Landau levels with both Rashba and Dresselhaus coupling

An electron in the continuum plane has H = ½π² + (σ_xπ_y − σ_yπ_x) + 0.1(σ_xπ_x − σ_yπ_y) + σ_z, with π = p + (−y, x) for a field B = 2, Pauli matrices σ and ħ = m = e = 1. With n the Landau index, the parity (−1)ⁿσ_z is conserved. Enclose E, the lowest Landau level of parity +1.

Bounds, including intermediate ones, are rounded outwards (lower ones down, upper ones up). Relative gaps come from the printed numbers.

The state (n, σ_z) has energy 2(n + ½) + σ_z. The Rashba term joins (n, ↑) to (n + 1, ↓), with the squared element 2·2·1²(n + 1) = 4(n + 1). The Dresselhaus term joins (n, ↓) to (n + 1, ↑), with 0.04(n + 1). The sector is a chain with energies aᵢ and bonds bᵢ from i to i + 1:
i | n, spin | aᵢ | bᵢ²
0 | 0, ↑ | 2 | 4
1 | 1, ↓ | 2 | 0.08
2 | 2, ↑ | 6 | 12
3 | 3, ↓ | 6 | 0.16
4 | 4, ↑ | 10 | 20
5 | 5, ↓ | 10 | 0.24
6 | 6, ↑ | 14 | 28
7 | 7, ↓ | 14 | 0.32

Completing the square on the lowering operator leaves 1 + 1 − 2 = 0 for ↑ and 1 − 1 − 0.02 = −0.02 for ↓, so H ≥ −0.02.

Cutting the chain gives upper bounds. For lower bounds, Cauchy–Schwarz trades each bond b of the tail for shifts −w and −b²/w of its two sites. If the tail then stays above ε, there are at most as many levels below ε as negative pivots dᵢ = aᵢ − ε − bᵢ²/dᵢ₊₁.

Keep 3 sites, with w alternating between 2.1 and 0.021 from b₂ on. Site 3 becomes 6 − 0.021 − 12/2.1 ≥ 0.2647, and site 4 becomes 10 − 2.1 − 0.16/0.021 ≥ 0.2809. Every two sites these rise by 0.19 and 0.19. At ε = −0.0103:
  d₂ = 6.0103 − 2.1 ≈ 3.9103
  d₁ = 2.0103 − 0.08/3.9103 ≈ 1.989841
  d₀ = 2.0103 − 4/1.989841 ≈ 0.000089
With no negative pivots, E ≥ −0.0103. The plain cut at ε = −0.0066 has
  d₂ = 6.0066
  d₁ = 2.0066 − 0.08/6.007 ≈ 1.99328
  d₀ = 2.0066 − 4/1.99328 ≈ −0.00014
With one negative pivot, E ≤ −0.0066.

Keep 6 sites, with w alternating between 0.021 and 2.1 from b₅ on. Site 6 becomes 14 − 2.1 − 0.24/0.021 ≥ 0.4714285714, and site 7 becomes 14 − 0.021 − 28/2.1 ≥ 0.6456666666. Every two sites these rise by 0.19 and 0.19. At ε = −0.0100082479:
  d₅ = 10.0100082479 − 0.021 ≈ 9.989008
  d₄ = 10.0100082479 − 20/9.989008 ≈ 8.007807
  d₃ = 6.0100082479 − 0.16/8.007807 ≈ 5.99002775
  d₂ = 6.0100082479 − 12/5.99002775 ≈ 4.00667863
  d₁ = 2.0100082479 − 0.08/4.00667863 ≈ 1.99004158539
  d₀ = 2.0100082479 − 4/1.99004158539 ≈ 0.00000000015
With no negative pivots, E ≥ −0.0100082479. The plain cut at ε = −0.0100082390 has
  d₅ = 10.010008239
  d₄ = 10.010008239 − 20/10.01000824 ≈ 8.01200789
  d₃ = 6.010008239 − 0.16/8.01200789 ≈ 5.9900382137
  d₂ = 6.010008239 − 12/5.9900382137 ≈ 4.0066821212
  d₁ = 2.010008239 − 0.08/4.0066821212 ≈ 1.990041593886
  d₀ = 2.010008239 − 4/1.990041593886 ≈ −0.00000000017
With one negative pivot, E ≤ −0.0100082390.

In exact arithmetic, with gaps relative to the cyclotron energy 2:
sites | first w | lower | upper | relative gap | seconds
1 | 2.1 | −0.2 | 2.1 | 1.2 | 0.02
2 | 0.021 | −0.011 | 0.001 | 0.0060 | 0.03
3 | 2.1 | −0.0103 | −0.0066 | 0.0019 | 0.04
4 | 0.021 | −0.010010 | −0.009991 | 9.5e-6 | 0.04
5 | 2.1 | −0.0100085 | −0.0100049 | 1.8e-6 | 0.04
6 | 0.021 | −0.0100082479 | −0.0100082390 | 4.5e-9 | 0.04

The eigenstate's weights on sites 0 to 5 are about 0.4958, 0.5008, 0.0025, 8.3e-4, 2.1e-6 and 4.2e-7 (uncertified). They give ⟨σ_z⟩ ≈ −0.003.

The first three levels of each parity:
parity | level | lower | upper
+1 | 1 | −0.01001 | −0.01000
+1 | 2 | 2.51373 | 2.51374
+1 | 3 | 4.00948 | 4.00949
−1 | 1 | −0.01981 | −0.01980
−1 | 2 | 1.17501 | 1.17502
−1 | 3 | 3.98023 | 3.98024
The ground level has parity −1, and the first gap lies between 0.00979 and 0.00981, against 2 without spin–orbit coupling.